Two spin-½ fermions in a tilted box with a barrier, in one dimension

Two spin-½ fermions (ħ = m = 1) move in the continuum between hard walls at x = ±5, in the potential v(x) = 0.2x + 0.5χ[0.75, 1.25], where χ is 1 on its interval and 0 elsewhere. They have the Rydberg-dressed repulsion w(r) = 0.5/[1 + r⁶]. E is the lowest singlet, and E′ the lowest triplet.

Bounds, including those on one-particle levels, are rounded outwards (lower ones down, upper ones up). Gaps come from the printed numbers.

The lowest one-particle levels are:
orbital | free wavenumber | energy to first order in v | certified at least
1 | (1/10)π | 0.049 + 0.045 | −0.366
2 | (1/5)π | 0.197 + 0.017 | 0.126
3 | (3/10)π | 0.444 + 0.018 | 0.565
4 | (2/5)π | 0.790 + 0.044 | 0.872
5 | (1/2)π | 1.234 + 0.002 | 1.346
Dropping w gives E ≥ −2 × 0.366 = −0.732.

A preliminary trial state gives E ≤ −0.48. Bazley's inequality w ≥ P[P(w + c)⁻¹P]⁻¹P − c holds for any projection P and shift c > 0. If P keeps the orbital products with energy under the cutoff −0.48 + c, all others stay at or above −0.48, and a finite matrix gives the bound. For the orbitals (1,1) alone, ⟨w⟩ ≈ 0.282 would become 1/1.387 − 0.5 ≈ 0.221 at c = 0.5. The cutoff 0.02 keeps (1,1) and (1,2), where 1/(w + 0.5) ≈ [[1.387, −0.150], [−0.150, 1.511]]. From unrounded entries and orbital energies, H becomes [[−0.501, 0.072], [0.072, −0.070]], which gives −0.513. The best trial state's main configurations in the first eight orbitals have these uncertified weights.
orbitals | energy | in that matrix's lowest state | in the best trial state
(1,1) | −2 × 0.366 = −0.732 | 0.9740 | 0.9492
(1,2) | −0.366 + 0.126 = −0.240 | 0.0260 | 0.0305
(2,2) | 2 × 0.126 = 0.252 | left out | 0.0112
(2,3) | 0.126 + 0.565 = 0.691 | left out | 0.0021
(1,3) | −0.366 + 0.565 = 0.199 | left out | 0.0018
(1,4) | −0.366 + 0.872 = 0.506 | left out | 0.0018
(1,5) | −0.366 + 1.346 = 0.980 | left out | 0.0009
all others | – | under 0.0005 | 0.0025

Rayleigh–Ritz gives upper bounds, and gaps are relative to w's effect, 0.247.
c | cutoff | states | lower | upper | gap | time
0.5 | 0.02 | 2 | −0.513 | −0.460 | 21% | 0.11 s
1 | 0.52 | 5 | −0.494 | −0.475 | 7.7% | 0.12 s
3 | 2.52 | 18 | −0.4859 | −0.4839 | 0.81% | 0.10 s
10 | 9.52 | 73 | −0.48529 | −0.48517 | 0.049% | 0.10 s
30 | 29.52 | 232 | −0.4852342 | −0.4852299 | 0.0017% | 0.21 s
At the fixed cutoff 9.52, c = 0.5 gives −0.486531, c = 5 gives −0.485386, c = 10 gives −0.485284 and c = 11 gives only the omitted states' 9.52 − 11 = −1.48. Altogether −0.4852342 ≤ E ≤ −0.4852299.

The same method encloses the other state.
state | bound without w | main orbitals and weight | lower | upper | minus E
lowest triplet | −0.240 | (1,2), 99% | −0.1999327 | −0.1999278 | [0.2852972, 0.2853064]

Other repulsions give:
w | E | E′ − E
0.05/[1 + r⁶] | [−0.70222, −0.70221] | [0.46779, 0.46781]
0.125/[1 + r⁶] | [−0.66175, −0.66174] | [0.43362, 0.43364]
0.25/[1 + r⁶] | [−0.59794, −0.59793] | [0.37979, 0.37982]
0.75/[1 + r⁶] | [−0.39366, −0.39365] | [0.20986, 0.20989]